Lower bounds from spin-reflection positivity for a 12-site piece of the triangular lattice in the attractive Hubbard model

The sites, with one orbital each, lie on a triangular grid:

     1   2
   3   4   5   6
 7   8   9  10
      11  12

The 23 nearest-neighbour bonds are 1–2, 3–4–5–6, 7–8–9–10, 11–12, 1–3, 1–4, 2–4, 2–5, 3–7, 3–8, 4–8, 4–9, 5–9, 5–10, 6–10, 8–11, 9–11, 9–12 and 10–12. The Hamiltonian is H = −t Σ hᵢⱼ + U Σ nᵢ↑nᵢ↓, where hᵢⱼ = Σσ (c†ᵢσ cⱼσ + h.c.) hops along a bond. Here t = −1 and U = −8, so energies are in units of |t|.

E(N) is the lowest energy of this finite lattice model with N electrons. We certify E(14) and its even neighbours.

Bounds are rounded outwards (lower ones down, upper ones up), unless marked ≈. Differences and percentages come from the printed numbers, and errors marked < are rounded up.

Every multiplet of 14 electrons has a state with seven of each spin. Its amplitudes form a 792×792 matrix W, indexed by the up and down occupations a and b. H acts as L(W) = TW + WT + D∘W, where T is the one-body operator for seven spinless fermions, ∘ multiplies entries and D(a, b) = −8a·b. So D is minus a Gram matrix.

Replacing a Hermitian W by |W| can't raise that term and changes no other, so some lowest state has W₀ ⪰ 0 (Lieb). If W ≻ 0 and L(W) ⪰ eW, then E(14) tr(W₀W) = tr(W₀L(W)) ≥ e tr(W₀W). This matrix form of Barta's bound needs only 792×792 factorizations for 627,264 amplitudes. The one-electron levels are −2.2284, −2.1153, −1.6385, −1.4862, −1.3654, −0.5167, −0.4432, 0.1693, 0.8512, 1.9835, 2.5001 and 4.2896. W = 1 has L(W) = 2T − 56, so the lowest seven give e ≈ 2×(−9.7937) − 56 = −75.5874. The best determinant found gives −60.49907 and a converged Lanczos vector −62.45588. Errors below are measured from the latter, as shares of the correlation energy between the two, 1.95681.

The matrix exp(−βT) is a number-projected BCS state, and multiplying its entries by exp(−gD), a Gutzwiller factor, keeps it positive. With tr W² = 1 and δ = 10⁻⁷ added to the diagonal, the largest e and the Rayleigh quotient bracket E(14) (a dash is below −200):

β | g = 0 | g = 0.05 | g = 0.1 | g = 0.2 | g = 0.3
0.1 | [−69.2, −59.8] | [−71.0, −58.8] | [−72.3, −58.0] | [−75, −56.9] | [−75, −56.4]
0.2 | [−64.9, −61.64] | [−67.4, −60.7] | [−69.6, −59.6] | [−73, −57.8] | [−75, −56.8]
0.3 | [−84, −61.78] | [−64.8, −61.75] | [−67.3, −60.7] | [−71.2, −58.5] | [−74, −57.2]
0.5 | [−180, −60.1] | [−71.4, −62.05] | [−64.3, −61.98] | [−69.0, −59.7] | [−72.2, −57.8]
1 | [–, −56.1] | [−96, −60.2] | [−69.1, −62.04] | [−66.8, −60.8] | [−70.3, −58.6]
2 | [–, −53.5] | [−114, −58.2] | [−81, −60.9] | [−75, −61.0] | [−74, −58.9]

The best lower bound here, at β = 0.5 and g = 0.1, errs by 94%, and the best upper bound, at β = 0.5 and g = 0.05, by 21%. Lanczos vectors grown from W = 1 needn't be positive, so δ is tuned for their lower bounds.

steps | least eigenvalue of W | δ | E(14) ≥ | error | E(14) ≤ | error
4 | −0.007 | 0.03 | −65.62 | 162% | −61.896 | 29%
8 | −0.002 | 0.01 | −64.28 | 93% | −62.360 | 4.9%
12 | −2×10⁻⁵ | 0.003 | −64.13 | 86% | −62.443 | 0.66%
16 | 6×10⁻⁴ | 0.001 | −62.98 | 27% | −62.4539 | 0.10%
24 | 3×10⁻⁴ | 3×10⁻⁴ | −62.61 | 7.9% | −62.45578 | 0.0051%
32 | 3×10⁻⁴ | 3×10⁻⁵ | −62.497 | 2.1% | −62.45588 | <0.0006%

After 127 Lanczos steps, W's eigenvalues begin 0.338, 0.239, 0.238, 0.220 and 0.186. With δ = 10⁻⁹ it proves −62.45589 ≤ E(14) ≤ −62.45588, in 11 s. Other sectors go the same way.

N | size of W | free electrons | E(N) ≥ | E(N) ≤ | E(N) − E(N − 2)
8 | 495 | −14.9368 | −37.0236 | −37.0235 | –
10 | 792 | −17.6676 | −45.7603 | −45.7602 | [−8.7368, −8.7366]
12 | 924 | −18.7010 | −54.2264 | −54.2263 | [−8.4662, −8.4660]
14 | 792 | −19.5874 | −62.4559 | −62.4558 | [−8.2296, −8.2294]
16 | 495 | −19.2488 | −70.4148 | −70.4147 | [−7.9590, −7.9588]
18 | 220 | −17.5464 | −77.8812 | −77.8811 | [−7.4665, −7.4663]

So at N = 14 the next pair costs 0.2704 to 0.2708 more than the last, against 1.2250 for free electrons.